The order of the low levels of BeLiHe⁷⁺ (line, R = 1.5 bohr)

Two electrons move in the continuum around fixed nuclei: Be, Li and He lie on a line in that order, with spacing R, where R = 1.5. In atomic units Ĥ = h₁ + h₂ + 1/r₁₂, with h = −∇²/2 − 4/r_Be − 3/r_Li − 2/r_He. Energies omit the nuclear repulsion, 6/1.5 + 12/1.5 + 8/3 ≈ 14.667. The point group is C∞v, of whose rotations about the z axis only multiples of 45° are used to sort the states. Levels are numbered 1¹Σ⁺, 2¹Σ⁺, … in each sector. How much of their order can be proved?

Bounds are rounded outwards (lower ones down, upper ones up). Gaps come from the printed numbers.

The states of h below −2.53 are counted by the eigenvalues above 1 of its Birman–Schwinger kernel. Expanding that in 1518 Sturmians, with a bound on the rest, shows that eigenvalue number 18 is at most 0.992, so there are only 17: 7×σ + 4×π + δ. Gaussian orbitals |i⟩ approximate those, and 5×σ + 2×π more allow for correlation. Bounds on their residuals prove h ≥ Σ eᵢ|i⟩⟨i| − 2.53(1 − P), where P projects on all 26. These are the main ones used below, with their radius about the centre of charge, their mean inverse distance from each kind of centre (which shows where they sit) and their e:

orbital | √⟨r²⟩ | ⟨1/r_Be⟩ | ⟨1/r_Li⟩ | ⟨1/r_He⟩ | e
1σ | 1.21 | 3.96 | 0.69 | 0.34 | −10.730
2σ | 0.661 | 0.74 | 3.00 | 0.66 | −8.492
3σ | 1.70 | 0.48 | 0.85 | 1.83 | −5.432
1π | 1.33 | 0.90 | 0.86 | 0.44 | −4.738
4σ | 1.3 | 1.08 | 1.18 | 0.69 | −4.566

Without repulsion a configuration has its bare energy, the sum of its e. A state with an electron outside P is only known to lie above −10.730 − 2.53 = −13.260, a ceiling on every bound from these orbitals. Bazley's projection restores part of the repulsion: by Cauchy–Schwarz, 1/r₁₂ is at least the operator that is (Q r₁₂ Q)⁻¹ on a set Q of configurations and 0 elsewhere, so that replacement lowers every level. Here Q holds all 676 products, and the true Ĥ in the same space gives upper bounds (9.8 s). Each gap is relative to the level's distance below the one-electron ion at −10.698.

level | leading configuration (uncertified) | its bare energy | lower | upper | gap
1¹Σ⁺ | (1σ)² 87% | −10.730 − 10.730 = −21.460 | −19.416 | −19.161 | 3.0%
1³Σ⁺ | 1σ 2σ over 99% | −10.730 − 8.492 = −19.222 | −18.543 | −18.493 | 0.64%
2¹Σ⁺ | 1σ 2σ 88% | −10.730 − 8.492 = −19.222 | −18.443 | −18.340 | 1.3%
2³Σ⁺ | 1σ 3σ 97% | −10.730 − 5.432 = −16.162 | −15.743 | −15.694 | 0.98%
3¹Σ⁺ | 1σ 3σ 96% | −10.730 − 5.432 = −16.162 | −15.732 | −15.679 | 1.1%
4¹Σ⁺ | (2σ)² 96% | −8.492 − 8.492 = −16.984 | −15.385 | −15.221 | 3.6%
1³Π | 1σ 1π 93% | −10.730 − 4.738 = −15.468 | −14.715 | −14.666 | 1.2%
1¹Π | 1σ 1π 89% | −10.730 − 4.738 = −15.468 | −14.680 | −14.621 | 1.5%
3³Σ⁺ | 1σ 4σ 94% | −10.730 − 4.566 = −15.296 | −14.475 | −14.407 | 1.8%
5¹Σ⁺ | 1σ 4σ 87% | −10.730 − 4.566 = −15.296 | −14.355 | −14.225 | 3.7%

The same calculation puts every other level at −13.944 or above, so exactly 5·1 + 1·2 + 3·3 + 1·6 = 22 states lie lower, counting each level's spin and spatial degeneracy. The proved order is 1¹Σ⁺ < 1³Σ⁺ < 2¹Σ⁺ < {2³Σ⁺, 3¹Σ⁺} < 4¹Σ⁺ < {1³Π, 1¹Π} < 3³Σ⁺ < 5¹Σ⁺, with overlapping enclosures in braces. Repulsion puts 3¹Σ⁺ below 4¹Σ⁺, although 1σ 3σ starts 0.822 above (2σ)².

Separate Temple–Lehmann bounds with correlated Gaussians narrow 1¹Σ⁺ to [−19.173782, −19.173593], 1³Σ⁺ to [−18.4939921, −18.4939531] and 1³Π to [−14.67103, −14.66937].

Where one configuration makes up at least half of both a triplet and a singlet of the same symmetry, the best of these enclosures test Hund's rule. The means are those of the pure configuration in each spin:

configuration | levels | ⟨r₁₂⟩ | ⟨1/r₁₂⟩ | singlet − triplet | lower level
1σ 2σ | 1³Σ⁺, 2¹Σ⁺ | 1.56, 1.52 | 0.692, 0.774 | [0.0509531, 0.1539921] | triplet
1σ 3σ | 2³Σ⁺, 3¹Σ⁺ | 2.61, 2.60 | 0.454, 0.491 | [−0.038, 0.064] | undecided
1σ 1π | 1³Π, 1¹Π | 1.43, 1.37 | 0.840, 0.944 | [−0.01063, 0.05003] | undecided
1σ 4σ | 3³Σ⁺, 5¹Σ⁺ | 1.52, 1.47 | 0.862, 1.06 | [0.052, 0.250] | triplet